Six spin-½ electrons on Haldane's sphere at 2l = 13 with V₀ and V₁ repulsion, total spin 2

N = 6 spin-½ electrons share the 14 orbitals of one Landau level on a sphere, a finite shell with l = 13/2. That is one flux quantum above the value 2l = (5/2) N − 3 of Halperin's singlet ν = 2/5 state. With n_m the number of pairs of angular momentum 2l − m (spin triplets for odd m, singlets otherwise), and Haldane's pseudopotentials V_m as coefficients,
H = n₀ + 0.75 n₁.
Bound the lowest energy E with total spin S = 2.

After allowing for any numerical error, bounds are rounded outwards (lower ones down, upper ones up). Gaps come from the printed numbers.

The 14 numbers n_m ≥ 0 sum to 15, of which S(S + 1)/2 + 3N(N − 2)/8 = 12 are triplets. Spread evenly over the pair states they give 3.244, the mean energy of all 25,025 states with S = S_z = 2. The best S = 2 vector in 1,274 occupation states (60 ms) gives E ≤ 0.378. Gaps to the upper bound are given as shares of the 2.866 gained below that mean.

Minimizing ⟨H⟩ over mean n_m, under conditions that every state obeys, bounds E from below. The rank-k density multipole has the square G_k = 6 + 2 Σ R_k(m) n_m ≥ 0, where the 6j symbol in R_k(m) = 14(−1)^m{13/2 13/2 13−m; 13/2 13/2 k} makes it a polynomial in x = (13 − m)(14 − m)/97.5 − 1: R₁ = x, R₂ = (195 x² + 2 x − 65)/128. The spin density gives G′_k = 18 + 2 (Σ_triplet − 3 Σ_singlet) R_k n_m ≥ 0.
The G_k with k ≤ 8 leave the bound at the trivial 0. So does the full linear program (50 ms), which leaves a gap of 13%.

For cubic O, O†O + OO† has no three-body part, so it constrains the n_m too. Its positivity for O = a†a†a† (T1: 34 blocks up to 5×5, 50 ms) leaves the bound as it is. Adding O = a†a†a (T2: 39 blocks up to 14×14, 0.1 s) leaves the bound as it is. In all, 0.000 ≤ E ≤ 0.378. The lower bound doesn't even rule out a zero-energy state.

The mean n_m for m ≤ 9 at each optimum, and the structure factor from all the unrounded n_m (uncertified):
m | x | spread evenly | linear program | best trial
0 | 0.87 | 0.77 | 0 | 0.002
1 | 0.60 | 3.30 | 0 | 0.50
2 | 0.35 | 0.66 | 0 | 1.73
3 | 0.13 | 2.77 | 7.29 | 4.73
4 | −0.08 | 0.54 | 0.89 | 0.53
5 | −0.26 | 2.24 | 3.78 | 2.54
6 | −0.43 | 0.43 | 0 | 0.24
7 | −0.57 | 1.71 | 0.27 | 1.82
8 | −0.69 | 0.31 | 0 | 0.24
9 | −0.79 | 1.19 | 0 | 1.42
G_k/6 for k = 1, …, 12, linear program: 0, 0.05, 0.12, 2.81, 0.63, 1.30, 0, 0.77, 0, 0.57, 0.76, 0.72.
Best trial: 0.07, 0.18, 0.65, 1.34, 1.40, 1.05, 0.77, 0.65, 0.63, 0.68, 0.71, 0.71.

The same conditions, spin by spin:
S | E ≥ | E ≤
0 | 0.000 | 0.001
1 | 0.000 | 0.001
2 | 0.000 | 0.378
3 | 0.166 | 0.773
The ground state must have S = 0, 1 or 2. A Zeeman term −B S_z forces S = 3 when B > 0.773, and can't when 0 ≤ B < 0.082.